Bounds on the magnetization curve of the spin-1/2 Heisenberg antiferromagnet on a planar tiling (4.6²; 6².8), J = (1, 1/2, 1/2, 1)

Spins 1/2 sit on an infinite planar tiling with the polygons (4.6²; 6².8) around its vertices. Its 2D cell has twelve sites (A1 to A4, B1 to B4, C1 to C4), and B1(0,−1) is B1 shifted by (0,−1) cells. Each cell's 18 bonds form four symmetry classes:
class 1, J₁ = 1: A1–B1, A1–B2, A2–B1(0,−1), A2–B4, A3–B3, A3–B4(−1,1), A4–B2(−1,0), A4–B3 (making octagons)
class 2, J₂ = 1/2: C1–C2, C1–C3, C2–C4, C3–C4 (making squares)
class 3, J₃ = 1/2: B1–B3, B2–B4 (making dimers)
class 4, J₄ = 1: A1–C1, A2–C2, A3–C4(0,1), A4–C3 (making dimers)
H = Σ J Sᵢ·Sⱼ − h Σ Sᶻᵢ counts each bond once, with ħ = 1. Bound the ground-state energy per site e at every h ≥ 0, and the field h* at which all spins become polarized.

Decimal bounds and ranges are rounded outwards (lower ends down, upper ends up). Gaps and the trial energy's size come from the rounded bounds.

Let c₁, c₂, c₃, c₄ be the mean of ⟨S·S⟩ over each class, and m that of ⟨Sᶻ⟩, which by site letter is m = (1/3)m(A) + (1/3)m(B) + (1/3)m(C). Then e = (2/3)c₁ + (1/6)c₂ + (1/12)c₃ + (1/3)c₄ − hm. A piece with total spin T has Tᶻ ≤ T, so any rising line under its levels, plotted against T, is an operator inequality in Tᶻ. Averaged over the piece's symmetry copies, it holds for these means in any state. S₁, S₂, … are a piece's spins as listed, and a sum of spins shares its letter with its quantum number.

The bond A1–B1 has levels −3/4, 1/4 at T = 0, 1, so c₁ ≥ max[−3/4, m(A) + m(B) − 3/4].
The bond C1–C2 likewise gives c₂ ≥ max[−3/4, 2m(C) − 3/4].
The bond B1–B3 likewise gives c₃ ≥ max[−3/4, 2m(B) − 3/4].
The bond A1–C1 likewise gives c₄ ≥ max[−3/4, m(A) + m(C) − 3/4].
(a) On the three-arm star {A1, B1, B2, C1}, K = S₂+S₃+S₄ and T = S₁+K give S₁·K = (1/2)T(T+1) − (1/2)K(K+1) − 3/8. Its lowest level for each T is −3/4, −5/4, 3/4 at T = 0, 1, 2, and Tᶻ averages to m(A) + 2m(B) + m(C). So
  2c₁ + c₄ ≥ max[−5/4, 2m(A) + 4m(B) + 2m(C) − 13/4].
(b) On the square {C1, C4, C2, C3} (opposite corners first), K = S₁+S₂, L = S₃+S₄ and T = K+L give K·L = (1/2)T(T+1) − (1/2)L(L+1) − (1/2)K(K+1). Its lowest level for each T is −2, −1, 1 at T = 0, 1, 2, and Tᶻ averages to 4m(C). So
  4c₂ ≥ max[−2, 4m(C) − 2, 8m(C) − 3].
(c) On the two-arm star {A1, B1, C1}, K = S₂+S₃ and T = S₁+K give S₁·K = (1/2)T(T+1) − (1/2)K(K+1) − 3/8. Its lowest level for each T is −1, 1/2 at T = 1/2, 3/2, and Tᶻ averages to m(A) + m(B) + m(C). So
  c₁ + c₄ ≥ max[−1, (3/2)m(A) + (3/2)m(B) + (3/2)m(C) − 7/4].

Minimizing e under these, with c₁ ≤ 1/4, c₂ ≤ 1/4, c₃ ≤ 1/4, c₄ ≤ 1/4, |m(A)| ≤ 1/2, |m(B)| ≤ 1/2 and |m(C)| ≤ 1/2, gives a broken line:
h | optimal c₁, c₂, c₃, c₄ | optimal m(A), m(B), m(C) | e ≥
0 to 3/4 | −5/12, −1/2, −3/4, −5/12 | 1/3, 0, 0 | −9/16 − (1/9)h
3/4 to 3/2 | −1/2, −1/4, −3/4, −1/4 | 1/4, 0, 1/4 | −25/48 − (1/6)h
3/2 to 11/4 | −11/20, 1/4, −11/20, −3/20 | 1/10, 1/10, 1/2 | −101/240 − (7/30)h
above 11/4 | 1/4, 1/4, 1/4, 1/4 | 1/2, 1/2, 1/2 | 5/16 − (1/2)h
As e is concave in h, and its slope is at least −1/2, only the corners need proof, each by a positive combination of the inequalities:
  h = 0: e = (1/12)c₃ + (1/3)(2c₁ + c₄) + (1/6)c₂ ≥ −1/16 − 5/12 − 1/12 = −9/16
  h = 3/4: e = (1/6)(c₁ − m(A) − m(B)) + (1/24)c₃ + (1/24)(c₃ − 2m(B)) + (1/12)(c₄ − m(A) − m(C)) + (1/4)(2c₁ + c₄) + (1/6)(c₂ − m(C)) ≥ −1/8 − 1/32 − 1/32 − 1/16 − 5/16 − 1/12 = −31/48
  h = 3/2: e = (1/3)(c₁ − m(A) − m(B)) + (1/6)(c₂ − 2m(C)) + (1/12)(c₃ − 2m(B)) + (1/6)(c₄ − m(A) − m(C)) + (1/6)(2c₁ + c₄) ≥ −1/4 − 1/8 − 1/16 − 1/8 − 5/24 = −37/48
  h = 11/4: e = (1/6)(−m(C)) + (1/2)(c₁ − m(A) − m(B)) + (1/6)(c₂ − 2m(C)) + (1/12)(c₃ − 2m(B)) + (1/6)(c₄ − m(A) − m(C)) + (1/12)(2c₁ + 2c₄ − 3m(A) − 3m(B) − 3m(C)) ≥ −1/12 − 3/8 − 1/8 − 1/16 − 1/8 − 7/24 = −17/16

Trial states give upper bounds. In the cone state the spins have azimuth 0° at A1, 180° at A2, 180° at A3, 180° at A4, 180° at B1, 180° at B2, 0° at B3, 0° at B4, 180° at C1, 0° at C2, 0° at C3, 180° at C4, advancing by 180° and 180° per cell along the axes, and one polar angle θ. So e ≤ −(5/16) sin²θ + (5/16) cos²θ − (1/2)h cos θ, which is least at cos θ = (2/5)h, up to 1.
State 1 has all spins up: c₁ = 1/4, c₂ = 1/4, c₃ = 1/4, c₄ = 1/4 and m = 1/2, so e ≤ 5/16 − (1/2)h.

The pieces are added one at a time below. Gaps are relative to 0.312, the size of the trial energy at h = 0. The last column is what the inequalities allow once e is at most the trial energy, before that is rounded.
h | e ≥ from bonds | with (a) | with (b) | with (c) | e ≤ | gap | m over its saturated value
0 | −0.938 | −0.605 | −0.563 | −0.563 | −0.312 (cone) | 80% | ≤ 0.55
0.5 | −0.938 | −0.660 | −0.619 | −0.619 | −0.337 (cone) | 90% | ≤ 0.65
1 | −0.938 | −0.716 | −0.688 | −0.688 | −0.412 (cone) | 88% | ≤ 0.75
1.5 | −0.938 | −0.771 | −0.771 | −0.771 | −0.537 (cone) | 75% | ≤ 0.84
2 | −1.021 | −0.896 | −0.896 | −0.888 | −0.712 (cone) | 56% | 0.15 to 0.94
2.5 | −1.105 | −1.021 | −1.021 | −1.005 | −0.937 (state 1) | 22% | 0.33 to 1.00

Above h = 11/4 the lower bound equals the polarized state's energy, so h* ≤ 11/4. The cone is lower than that state up to h = 5/2. Small tilts εu, with u = −7, 7, 7, 7, 6, 6, −6, −6, 3, −3, −3, 3 on A1, A2, A3, A4, B1, B2, B3, B4, C1, C2, C3, C4 and reversed with each step along the first or second axis, do better. As Σ(uᵢ − uⱼ)² is 1352, 144, 288 and 400 by class, they change a cell's energy by ε²/2 times hΣSᵢuᵢ² − ΣJSᵢSⱼ(uᵢ − uⱼ)² = 188h − 492, which is negative for h < 123/47. So 2.617 ≤ h* ≤ 2.750.